Pairing of 8 active electrons in shells on a sphere's surface: quasi-spin bounds

Above one frozen level, the model keeps four levels (l=1, l=2, l=3, l=4) at ε = 0, 2, 5, 9 (in model units), with room for Ω = 3, 5, 7, 9 time-reversed pairs. All 8 electrons are paired (seniority 0). With p_j pairs in level j, and S₊ = Σ S_j₊ creating a pair in any state,
H = 4 p₂ + 10 p₃ + 18 p₄ − G S₊S₋, G = 2.
Bound the lowest energy E in this sector.

Bounds are rounded outwards (lower ones down, upper ones up), and the terms that go into them to the safe side. Gaps come from the printed numbers, unless stated otherwise.

The levels are quasi-spins 3/2, 5/2, 7/2, 9/2, with S_j₊S_j₋ = p_j(Ω_j − p_j + 1). The Fermi sea p = (3, 1, 0, 0) gives E ≤ 4 − 2·(3·1 + 1·5) = −12. The total quasi-spin is ≤ 12, so its Casimir gives S₊S₋ ≤ 4·21 = 84 and E ≥ 4 − 2·84 = −164. The state φ that attains 84 fills each level to 1/6, and has energy (1/6)·252 − 168 ≤ −126.0.

Cauchy–Schwarz. With weights w = 0.18, 0.23, 0.28, 0.31 of sum 1, S₊S₋ ≤ Σ S_j₊S_j₋/w_j, so H ≥ Σ f_j(p_j) with convex f_j:
f₁ = −(2/0.18) p(4 − p), increments −33.3, −11.1, 11.1
f₂ = 4 p − (2/0.23) p(6 − p), increments −39.5, −22.1, −4.7, 12.7, 30.1
f₃ = 10 p − (2/0.28) p(8 − p), increments −40.0, −25.7, −11.4, 2.9, 17.1, 31.4, 45.7
f₄ = 18 p − (2/0.31) p(10 − p), increments −40.1, −27.2, −14.3, −1.4, …, 63.2
The 4 smallest increments end at −33.3 (next: −27.2) and give p = (1, 1, 1, 1), so E ≥ −33.34 − 39.48 − 40 − 40.07 ≥ −152.9.

Schur complement. The state φ draws 4 of 24 places without replacement, so its energy variance is (4·20/23)·[3696/24 − (252/24)²] ≤ 152.18. Orthogonal to φ the quasi-spin is ≤ 11, so S₊S₋ ≤ 3·20 and H ≥ 4 − 2·60 = −116. The lower root of (−126 − E)(−116 − E) = 152.18 gives E ≥ −134.4.

Two-level pieces. Write H as a sum of three pieces, each with one step of the spectrum and a share of G, so that E is at least the sum of their minima. With q pairs above level k, a piece is tridiagonal in q, for two quasi-spins that Perron–Frobenius makes maximal.
k | piece | quasi-spins | q | lowest ≥
1 | 4 q − 0.4 S₊S₋ | 3/2, 21/2 | 1 to 4 | −20.40
2 | 6 q − 0.74 S₊S₋ | 4, 8 | 0 to 4 | −47.84
3 | 8 q − 0.86 S₊S₋ | 15/2, 9/2 | 0 to 4 | −62.56
Piece 1 has diagonal (−5.6, −9.6, −12, −12.8) and off-diagonal −0.4·(√120, √228, √216). Shifted by 20.40, its pivots are 14.8, 9.50, 4.56, 0.023 > 0.
Piece 2 has diagonal (−14.8, −19.16, −20.56, −19, −14.48) and off-diagonal −0.74·(√320, √540, √588, √416). Shifted by 47.84, its pivots are 33.0, 23.4, 14.6, 6.83, 0.015 > 0.
Piece 3 has diagonal (−41.28, −33.28, −21.84, −6.96, 11.36) and off-diagonal −0.86·(√432, √624, √588, √360). Shifted by 62.56, its pivots are 21.3, 14.3, 8.37, 3.63, 0.65 > 0.
Summing all three, E ≥ −130.80.

Barta. No off-diagonal element of H is positive, so E is at least the least local energy Hψ/ψ of any ψ > 0. With the amplitude Π x_j^p_j on each placement of the 4 pairs, Hψ/ψ = Σ 2ε_j p_j − G[4 + (Σ p_j/x_j)(Σ (Ω_j − p_j) x_j)]. For x = 1, 0.9062, 0.7939, 0.6813, the five lowest of the 34 fillings p and the highest are
(0, 0, 0, 4): 72 − 2·(4 + 5.87113·16.4948) ≥ −129.687
(3, 1, 0, 0): 4 − 2·(4 + 4.10351·15.3138) ≥ −129.681
(0, 0, 4, 0): 40 − 2·(4 + 5.03842·16.0444) ≥ −129.677
(0, 4, 0, 0): 16 − 2·(4 + 4.41404·15.5952) ≥ −129.676
(2, 2, 0, 0): 8 − 2·(4 + 4.20702·15.4076) ≥ −129.641
(2, 0, 0, 2): 36 − 2·(4 + 4.93557·15.8574) ≥ −128.531
So E ≥ −129.687.

The projected BCS state (S₁₊ + 0.91 S₂₊ + 0.8 S₃₊ + 0.68 S₄₊)⁴|0⟩/4! has a squared norm of about 1945, the t⁴ coefficient of (1 + t)³ (1 + 0.8281 t)⁵ (1 + 0.64 t)⁷ (1 + 0.4624 t)⁹. It has ⟨p⟩ ≈ 0.718, 1.02, 1.15, 1.11 and, from unrounded values, Σ 2ε_j⟨p_j⟩ ≤ 35.5392 and ⟨S₊S₋⟩ ≥ 82.36933, so E ≤ 35.5392 − 2·82.36933 ≤ −129.199. Barta's least and greatest local energies Hψ/ψ for a converged ψ > 0 (34 components, 10 ms) give −129.201 ≤ E ≤ −129.200, with ⟨p⟩ ≈ 0.717, 1.02, 1.15, 1.11. That upper bound is a gain of 117.2 on the sea, of which this projected state misses 0.00085%.

The column G = 2 gives the gap from each lower bound above to −129.200, as a share of that gain. The other two use their own gains, and retuned, unrounded bounds.
method | G = 0.5 | G = 2 | G = 8 | time
Casimir | 208% | 30% | 6.5% | <1 ms
Cauchy–Schwarz | 34% | 20% | 14% | 30 ms
Schur | 150% | 4.4% | 0.033% | <1 ms
two-level pieces | 37% | 1.4% | 0.067% | 30 ms
Barta | 13% | 0.42% | 0.021% | 30 ms